Weighted Anderson clusters for the spin-(½, 3/2, ½) Heisenberg three-leg triangular strip

Each cell n ∈ ℤ has spins aₙ, bₙ and cₙ of lengths ½, 3/2 and ½ (ħ = 1), and

H = Σₙ [aₙ·aₙ₊₁ + bₙ·bₙ₊₁ + cₙ·cₙ₊₁ + 0.75 (aₙ·bₙ + bₙ·cₙ + bₙ·aₙ₊₁ + cₙ·bₙ₊₁)].

Bound the ground-state energy per cell, e, by sharing each coupling among its copies in a finite cluster, equally and then optimally.

Gaps come from the printed, rounded bounds.

If the translates of K add up to H, then e is at least K's lowest level. All bounds are verified and rounded outwards. On the consecutive sites a₁, b₁, c₁, a₂, b₂, c₂ (written a₁…c₂), equal shares give

K = a₁·a₂ + b₁·b₂ + c₁·c₂ + (3/8) (a₁·b₁ + a₂·b₂ + b₁·c₁ + b₂·c₂) + (3/4) (b₁·a₂ + c₁·b₂).

The lowest sectors of K begin at −5.25 for total spin 0 (6 multiplets), −4.764 for 1 (14), −3.529 for 2 (15) and −1.674 for 3 (11). So e ≥ −5.25.

On b₁…b₃, equal shares give

K = a₂·a₃ + (1/2) (b₁·b₂ + b₂·b₃) + c₁·c₂ + (3/8) (a₂·b₂ + a₃·b₃ + b₁·c₁ + b₂·c₂ + b₁·a₂ + b₂·a₃ + c₁·b₂ + c₂·b₃).

The lowest sectors of K begin at −4.402 for total spin ½ (29 multiplets), −4.6351 for 3/2 (46), −3.601 for 5/2 (45) and −2.444 for 7/2 (32). So e ≥ −4.636.

The lowest multiplet has ⟨a₂·b₂⟩ = −0.04 and ⟨a₃·b₃⟩ = −0.17; ⟨b₁·c₁⟩ = −0.17 and ⟨b₂·c₂⟩ = −0.04; ⟨b₁·a₂⟩ = −0.17 and ⟨b₂·a₃⟩ = −0.04; ⟨c₁·b₂⟩ = −0.04 and ⟨c₂·b₃⟩ = −0.17. To first order, moving part of a positive coupling to a copy with a higher mean raises the level. Optimizing and rounding gives

K = a₂·a₃ + 0.5 b₁·b₂ + 0.5 b₂·b₃ + c₁·c₂ + 0.7 a₂·b₂ + 0.05 a₃·b₃ + 0.1 b₁·c₁ + 0.65 b₂·c₂ + 0.1 b₁·a₂ + 0.65 b₂·a₃ + 0.7 c₁·b₂ + 0.05 c₂·b₃.

The lowest sectors of K begin at −3.782 for total spin ½, −4.5122 for 3/2, −4.492 for 5/2 and −4.424 for 7/2. So e ≥ −4.513. This cluster's −4.511 in the table below uses the shares before rounding.

Matrix-product states of bond dimension χ give e ≤ −3.340 (χ = 2), −3.518 (χ = 4), −3.707 (χ = 8), −3.804 (χ = 16), −3.840 (χ = 32) and −3.871 (χ = 48). For 9 of the 15 clusters tried, picked by their results, the table has the lower bound with equal shares, that level's total spin, and the bound with optimized shares. A gap is the distance to −3.871 as a fraction of |e| ≈ 3.871.

cluster | spins | states | equal shares | total spin | gap | optimized | gap | time
a₁…c₂ | 6 | 256 | −5.25 | 0 | 36% | −5.25 | 36% | 0.03 s
b₁…b₃ | 7 | 1024 | −4.636 | 3/2 | 20% | −4.511 | 17% | 0.04 s
c₁…a₄ | 8 | 1024 | −5.126 | 0 | 32% | −4.75001 | 23% | 0.1 s
a₁…b₃ | 8 | 2048 | −4.553 | 1 | 18% | −4.338 | 12% | 0.3 s
b₁…c₃ | 8 | 2048 | −4.553 | 1 | 18% | −4.338 | 12% | 0.3 s
a₁…c₃ | 9 | 4096 | −4.473 | ½ | 16% | −4.195 | 8.4% | 0.5 s
b₁…b₄ | 10 | 16384 | −4.370 | 0 | 13% | −4.188 | 8.2% | 3 s
a₁…a₄ | 10 | 8192 | −4.580 | 0 | 18% | −4.177 | 7.9% | 1 s
c₁…a₅ | 11 | 16384 | −4.610 | ½ | 19% | −4.156 | 7.4% | 3 s

So −4.156 ≤ e ≤ −3.871. The lower bound comes from the row c₁…a₅, by a separate certificate that is not printed. Optimized, a₁…b₃ already beats the −4.370 of ten spins with equal shares. On b₁…c₃ optimizing gains 0.215. With the rest kept equal, reweighting bₙ·bₙ₊₁ and cₙ·cₙ₊₁ alone recovers 38% of the unrounded gain; aₙ·bₙ, bₙ·cₙ, bₙ·aₙ₊₁ and cₙ·bₙ₊₁ alone, 99.8% (separate gains need not add up).

On c₁…a₅, the rounded shares below, listed from left to right, prove e ≥ −4.158. This cluster's −4.156 in the table above uses the shares before rounding. At the optimum, some state of the lowest level gives all copies of a term one mean. The means are uncertified.

term | copies' means at equal shares | new shares | common mean at the optimum | trial state
aₙ·aₙ₊₁ | −0.08, −0.69, −0.08 | 0.25, 0.5, 0.25 | −0.429 | −0.381
bₙ·bₙ₊₁ | −2.90, −2.90 | 0.5, 0.5 | −2.811 | −2.608
cₙ·cₙ₊₁ | −0.08, −0.69, −0.08 | 0.25, 0.5, 0.25 | −0.429 | −0.381
aₙ·bₙ | −0.99, −0.01, −0.15 | 0.03, 0.43, 0.29 | −0.162 | −0.177
bₙ·cₙ | −0.15, −0.01, −0.99 | 0.29, 0.43, 0.03 | −0.162 | −0.177
bₙ·aₙ₊₁ | −0.15, −0.01, −0.99 | 0.29, 0.43, 0.03 | −0.162 | −0.156
cₙ·bₙ₊₁ | −0.99, −0.01, −0.15 | 0.03, 0.43, 0.29 | −0.162 | −0.156

Periodic rings have the uncertified energies per cell −3.4508 for 3 cells (above [−4.156, −3.871]) and −4.0576 for 4 (inside).

With coupling J on aₙ·bₙ, bₙ·cₙ, bₙ·aₙ₊₁ and cₙ·bₙ₊₁, the cluster b₁…b₃ has these rounded best shares. The upper bounds use χ ≤ 16.

J | equal-share bound | shares of bₙ·bₙ₊₁ | aₙ·bₙ | bₙ·cₙ | bₙ·aₙ₊₁ | cₙ·bₙ₊₁ | e ≥ | e ≤
0.375 | −4.530 | 0.5, 0.5 | 0.375, 0 | 0, 0.375 | 0, 0.375 | 0.375, 0 | −4.50001 | −3.689
1.125 | −4.922 | 0.5, 0.5 | 0.8, 0.325 | 0.3, 0.825 | 0.3, 0.825 | 0.8, 0.325 | −4.734 | −4.151
1.5 | −5.579 | 0.5, 0.5 | 1, 0.5 | 0.5, 1 | 0.5, 1 | 1, 0.5 | −5.286 | −4.905
2.25 | −7.311 | 0.5, 0.5 | 1.4, 0.85 | 0.9, 1.35 | 0.9, 1.35 | 1.4, 0.85 | −7.180 | −6.938